A spin-8 Bose gas with collision energies 2, 3, 1, 3, 3, 0, 5, 1, 1: bounds for all particle numbers

N bosons of spin f = 8 share one spatial mode, so each has 17 states. With n_F the number of pairs of total spin F = 0, 2, 4, 6, 8, 10, 12, 14, 16,
H = 2 n₀ + 3 n₂ + n₄ + 3 n₆ + 3 n₈ + 5 n₁₂ + n₁₄ + n₁₆.
Bound the ground-state energy E_N for every N, and the energy per pair e = lim 2E_N/N².

Bounds are rounded outwards (lower ones down, upper ones up), and the certificate's constant and x_F terms down. Gaps and percentages come from the printed numbers, and pair fractions are rounded to sum to 1.

The energy per pair is linear in the fractions x_F of pairs with each F, and any condensate bounds it from above. In one Zeeman state the x_F are squared Clebsch–Gordan coefficients, and the energies are about 1 for |8⟩, 1 for |7⟩, 2.395 for |6⟩, 1.451 for |5⟩, 1.879 for |4⟩, 2.001 for |3⟩, 1.761 for |2⟩, 1.919 for |1⟩ and 1.887 for |0⟩. The lowest has x = (0, 0, 0, 0, 0, 0, 0, 15/31, 16/31). Among all superpositions of two Zeeman states, the following have the two lowest interior minima. The state √p |7⟩ + √(1 − p) |2⟩ has at most p² + 1.7607 (1 − p)² + (7331/6003) p(1 − p), which is at most 0.902 at p = 0.747. The state √p |5⟩ + √(1 − p) |−2⟩ has at most 1.4514 p² + 1.7607 (1 − p)² + 2.2717 p(1 − p), which is at most 1.346 at p = 0.664. Varying all 17 amplitudes gives e ≤ 0.848, with x ≈ (0, 0.0002, 0.0347, 0.0009, 0.0204, 0.2235, 0.0070, 0.4402, 0.2731).

For k = 1, …, 16, the rank-k multipole's square, N + 2 Σ R_k(F) n_F with the 6j symbol R_k(F) = 17{8 8 F; 8 8 k}, isn't negative. So G_k = Σ R_k(F) x_F ≥ −1/(N − 1), which tends to 0. Minimizing over the x_F under such conditions bounds e from below. Start from e ≥ 0 at x₁₀ = 1, and each time impose the violated one that gains most. Only the closest runners-up are named, and bounds come from the unrounded minima.
1. G₉ = (−17480 x₀ + 5175 x₂ + 690 x₄ − 3915 x₆ + 5084 x₈ − 5309 x₁₀ + 5110 x₁₂ + 2761 x₁₄ + 64 x₁₆)/17480 is −0.304 there. Imposing G₉ ≥ 0 gives e ≥ 0.657, at x₁₀ ≈ 0.342 and x₁₄ ≈ 0.658. In its place, G₅ (which was −0.33) would give 0.540, G₂ (which was −0.42) would give 0.376 and G₁₀ (which was −0.12) would give 0.217.
2. G₃ = (−1596 x₀ − 1211 x₂ − 469 x₄ + 301 x₆ + 714 x₈ + 505 x₁₀ − 231 x₁₂ − 735 x₁₄ + 784 x₁₆)/1596 is −0.195 there. Imposing G₃ ≥ 0 gives e ≥ 0.751, at x₁₀ ≈ 0.248, x₁₄ ≈ 0.471 and x₁₆ ≈ 0.281. In its place, G₄ (which was −0.12) would give 0.748, G₂ (which was −0.26) would give 0.737 and G₅ (which was −0.057) would give 0.706.
All 16 now hold. As Σ x_F = 1,
2 x₀ + 3 x₂ + x₄ + 3 x₆ + 3 x₈ + 5 x₁₂ + x₁₄ + x₁₆ ≥ 0.7517 + 2.98 G₉ + 0.483 G₃ + 4.7113 x₀ + 1.7325 x₂ + 0.2726 x₄ + 2.8246 x₆ + 1.1654 x₈ + 3.447 x₁₂,
so for every N, 0.7517 N(N − 1) − 3.463 N ≤ 2E_N ≤ 0.848 N(N − 1). This certificate is rounded.

Unrounded, the best condensate has, for k ≤ 8, G₁ ≈ 0.35, G₂ ≈ 0.032, G₃ ≈ 3.5×10⁻⁵, G₄ ≈ 0.00059, G₅ ≈ 0.018, G₆ ≈ 0.15, G₇ ≈ 0.26, G₈ ≈ 0.13. With its energy rounded up to 0.848, the excess of 0.0963 over 0.7517 comes from the certificate's terms (multiplier times value in the unrounded state), led by 2.98·0.0119 for G₉ (37%), 3.447·0.00704 for x₁₂ (25%), 1.1654·0.0204 for x₈ (25%), 0.2726·0.0347 for x₄ (10%) and 2.8246·0.000932 for x₆ (3%).

Any q of the bosons have at least the q-particle ground energy, so that energy per pair also bounds e. It can be taken for the plain H, or after subtracting the best multiples of the G_k.
q | levels | e ≥, plain | e ≥, with G_k | gap | time
2 | 9 | 0.000 | 0.751 | 8.6% | 2 ms
3 | 41 | 0.422 | 0.751 | 8.6% | 0.1 s
4 | 177 | 0.599 | 0.753 | 8.4% | 0.4 s
Gaps are shares of 101/51 − 0.848, the gain over the mean pair energy. So 0.753 ≤ e ≤ 0.848, with the lower bound from the row q = 4, whose own certificate isn't printed. With the energy capped at that upper bound, the linear program proves that the optimal condensate has x₀ ≤ 0.019 and a spin per boson, √(72 G₁), of 3.49 to 6.57.

At finite N, the bounds on E_N are:
N | ≥ (same certificate) | ≥ (linear program at this N) | ≤ (diagonalization) | ≤ (condensate)
4 | −2.5 | 0.4 | 3.6 | 5.1
5 | −1.2 | 1.6 | 6.9 | 8.5
6 | 0.8 | 4.1 | 10.8 | 12.8
8 | 7.1 | 11.4 | 21.3 | 23.8